Casimir bounds for Fe₅Cu₄ as a 9-site fragment of the face-centred cubic lattice

Sites 1, 2, 5, 6 are Cu²⁺ (s = 1/2); sites 3, 4, 7, 8, 9 are Fe³⁺ (s = 5/2). H = Σ J Sᵢ·Sⱼ over 18 bonds (model values, cm⁻¹):
J = 50 on 4–8, 8–9
J = 20 on 1–3, 1–4, 3–5, 3–6, 4–5, 5–8, 5–9, 6–9
J = −20 on 1–2, 1–5, 1–6, 2–6, 5–6
J = 10 on 4–7, 4–9, 7–9
Bound E₀, the lowest of its 124,416 energies, by splitting H into solvable pieces.

Bounds are rounded outwards (lower ones down, upper ones up). Gaps, the slack and its shares come from the printed numbers.

If H is a sum of pieces, E₀ is at least the sum of their lowest eigenvalues. S(A) sums the spins on the sites A, so S(A)² = Σ s(s+1) + 2Σ Sᵢ·Sⱼ. Two such spins of sizes a and b, coupled to c (written a ⊗ b → c), have S(A)·S(B) = [c(c+1) − a(a+1) − b(b+1)]/2. Images are under (1 6)(4 9).

Minimizing each bond, E₀ ≥ −5×20×(1/2)×(1/2) − 8×20×(1/2)×(5/2 + 1) − 3×10×(5/2)×(5/2 + 1) − 2×50×(5/2)×(5/2 + 1) = −1442.5. That would need S₄·S(1,5,7,8,9) = −2×1.75 − 3×8.75 = −29.75, below its minimum −23.75.

A star is a site with some of its neighbours. A linear program shares the couplings among stars:
  5 S₄·S(1,7,8,9) ≥ −5×(5/2)×(8 + 1) = −112.5; likewise S₉·S(4,6,7,8)
  20 S₅·S(3,4,8,9) ≥ −20×(1/2)×(10 + 1) = −110
  5 S₄·S(1,7,8) ≥ −5×(5/2)×(11/2 + 1) = −81.25; likewise S₉·S(6,7,8)
  10 S₁·S(3,4) ≥ −10×(1/2)×(5 + 1) = −30; likewise S₆·S(3,9)
  10 S₃·S(1,6) ≥ −10×1×(5/2 + 1) = −35
  40 S₈·S(4,9) ≥ −40×(5/2)×(5 + 1) = −600
  −20 S₁·S₂ ≥ −20×(1/2)×(1/2) = −5; likewise S₂·S₆
  −20 S₁·S₅ ≥ −20×(1/2)×(1/2) = −5; likewise S₅·S₆
  −20 S₁·S₆ ≥ −20×(1/2)×(1/2) = −5
Pairs in several pieces get their full J: 2×10 = 20 on 1–3; 10 + 2×5 = 20 on 1–4; 2×5 = 10 on 4–7, 4–9; 40 + 2×5 = 50 on 4–8 (and pairs equivalent by symmetry). So E₀ ≥ −2×112.5 − 110 − 2×81.25 − 2×30 − 35 − 600 − 2×5 − 2×5 − 5 = −1217.5. No weights do better: ⟨Sᵢ·Sⱼ⟩ = 0.25 on 1–2, 1–5, 1–6, 2–6, 5–6; −1.75 on 1–3, 3–5, 3–6; −1.25 on 1–4, 4–5, 5–8, 5–9, 6–9; −7.5 on 4–7, 4–8, 7–9, 8–9; −6.25 on 4–9 obeys all such inequalities at this energy. But it makes S(4,5,8,9)² = 27 + 2×(−3×1.25 − 2×7.5 − 6.25) = −23, below its minimum 0.

Adding triangles and tetrahedra:
  10 S₃·S(1,5,6) ≥ −10×(3/2)×(5/2 + 1) = −52.5
  10 S₄·S(1,7,8) ≥ −10×(5/2)×(11/2 + 1) = −162.5; likewise S₉·S(6,7,8)
  5 S(4,5,8,9)² ≥ 0
  10 S₁·S(3,4) ≥ −10×(1/2)×(5 + 1) = −30; likewise S₆·S(3,9)
  2.5 S(4,5,8)² ≥ 2.5×(1/2)×(3/2) = 1.875; likewise S(5,8,9)²
  5 S₅·S(3,4) ≥ −5×(1/2)×(5 + 1) = −15; likewise S₅·S(3,9)
  25 S₈·S(4,9) ≥ −25×(5/2)×(5 + 1) = −375
  −20 S₁·S₂ ≥ −20×(1/2)×(1/2) = −5; likewise S₂·S₆
  −20 S₁·S₅ ≥ −20×(1/2)×(1/2) = −5; likewise S₅·S₆
  −20 S₁·S₆ ≥ −20×(1/2)×(1/2) = −5
Pairs in several pieces get their full J: 2×10 = 20 on 1–3, 1–4; 10 + 2×5 = 20 on 3–5, 4–5, 5–8; 25 + 2×10 + 5 = 50 on 4–8 (and pairs equivalent by symmetry). Subtract the squares' s(s+1) terms, 25×8.75 + 10×0.75 = 226.25. So E₀ ≥ −52.5 − 2×162.5 − 2×30 + 2×1.875 − 2×15 − 375 − 2×5 − 2×5 − 5 − 226.25 = −1090. Bicliques such as S(1,5)·S(3,4,6) gain nothing.

S(A)², S(B)² and S(A)·S(B) commute, so mixed pieces are solvable too, bonded or not:
  20 S₅·S(3,4,8,9) + S(3,4,8,9)² is least at 1/2 ⊗ 5 → 9/2: 20×(−3) + 30 = −30
  −2 S₃·S(4,8,9) + S(4,8,9)² is least at 5/2 ⊗ 5/2 → 5: −2×6.25 + 8.75 = −3.75
  20 S₁·S(3,4) ≥ −20×(1/2)×(5 + 1) = −60; likewise S₆·S(3,9)
  10 S₇·S(4,9) + 2 S(4,9)² is least at 5/2 ⊗ 5 → 5/2: 10×(−15) + 2×30 = −90
  46 S₈·S(4,9) + S(4,9)² is least at 5/2 ⊗ 5 → 5/2: 46×(−15) + 30 = −660
  −20 S₁·S₂ ≥ −20×(1/2)×(1/2) = −5; likewise S₂·S₆
  −20 S₁·S₅ ≥ −20×(1/2)×(1/2) = −5; likewise S₅·S₆
  −20 S₁·S₆ ≥ −20×(1/2)×(1/2) = −5
Pairs in several pieces get their full J: 2 − 2 = 0 on 3–4, 3–8; 46 + 2×2 = 50 on 4–8; 4 + 3×2 = 10 on 4–9 (and pairs equivalent by symmetry). Subtract the squares' s(s+1) terms, 13×8.75 = 113.75. So E₀ ≥ −30 − 3.75 − 2×60 − 90 − 660 − 2×5 − 2×5 − 5 − 113.75 = −1042.5.

Any state's mean energy bounds E₀ from above. A collinear state with 3, 4, 9 down frustrates 4–9, 5–8 and gives −2×312.5 − 2×62.5 − 7×25 − 5×5 + 25 + 62.5 = −862.5. In a coupled state Sᵢ acts as gᵢS(A) (projection theorem), with g = 1 at first. Joining A to B adds the energy K times the product S(A)·S(B), where K = Σ J gᵢgⱼ over the bonds between them:
  Align S(1,2,5,6,7) to 9/2: g = 1/9 for s = 1/2 and 5/9 for s = 5/2, inner bonds −5×20×0.25 = −25.
  Align S(4,9) to 5: g = 1/2, inner bonds 10×6.25 = 62.5.
  S(4,9) with S₈, 5 ⊗ 5/2 → 5/2: product (8.75 − 30 − 8.75)/2 = −15, K = 2×50×(1/2) = 50, energy −750; g scales by (30 − 15)/8.75 = 12/7 and −5/7.
  S₃ with S(4,8,9), 5/2 ⊗ 5/2 → 5: product (30 − 8.75 − 8.75)/2 = 6.25, K = 0, energy 0; g scales by 1/2 and 1/2.
  S(1,2,5,6,7) with S(3,4,8,9), 9/2 ⊗ 5 → 1/2: product (0.75 − 24.75 − 30)/2 = −27, K = 3×20×(1/9)×(1/2) + 4×20×(1/9)×(3/7) + 20×(−5/14)×(1/9) + 2×10×(3/7)×(5/9) = 100/9, energy −300.
So E₀ ≤ −25 + 62.5 − 750 − 300 = −1012.5, with S = 1/2.

method | certified E₀ | relative gap to −1024.07
18 bonds | ≥ −1442.5 | 41%
+ 171 stars | ≥ −1217.5 | 19%
+ 14 triangles and tetrahedra | ≥ −1090.0 | 6.4%
+ 27 bicliques | ≥ −1090.0 | 6.4%
11 pieces as above | ≥ −1042.5 | 1.8%
SDP, ⟨O†O⟩ ≥ 0 for O linear in the spins (24 moments, <0.1 s) | ≥ −1345.0 | 31%
SDP, O quadratic (321 moments, 0.2 s) | ≥ −1024.89 | 0.080%
collinear | ≤ −862.5 | 16%
coupled | ≤ −1012.5 | 1.1%
matrix-product state (30 multiplets kept, S = 1/2, 0.6 s) | ≤ −1024.07 | 0

Uncertified ⟨Sᵢ·Sⱼ⟩, averaged over images, in the matrix-product state (coupled state in brackets): 0.25 (0.25) on 1–2, −1.58 (−1.50) on 1–3, −1.27 (−1.29) on 1–4, 0.25 (0.25) on 1–5, 0.24 (0.25) on 1–6, −1.56 (−1.50) on 3–5, −1.23 (−1.29) on 4–5, −7.08 (−6.43) on 4–7, −7.47 (−7.50) on 4–8, 6.22 (6.25) on 4–9, 1.07 (1.07) on 5–8. The last split's slack, −1024.07 + 1042.5 = 18.43, divides among its pieces by how far their means in that state (from unrounded correlations) exceed their minima:
piece | mean | minimum | share with images
10 S₇·S(4,9) + 2 S(4,9)² | −81.7 | −90 | 45%
20 S₁·S(3,4) | −57.03 | −60 | 32%
46 S₈·S(4,9) + S(4,9)² | −657.4 | −660 | 14%
−2 S₃·S(4,8,9) + S(4,8,9)² | −2.7 | −3.75 | 6%
20 S₅·S(3,4,8,9) + S(3,4,8,9)² | −29.75 | −30 | 1%
−20 S₁·S₆ | −4.87 | −5 | 1%
−20 S₁·S₂ | −4.942 | −5 | 1%
−20 S₁·S₅ | −4.962 | −5 | <0.5%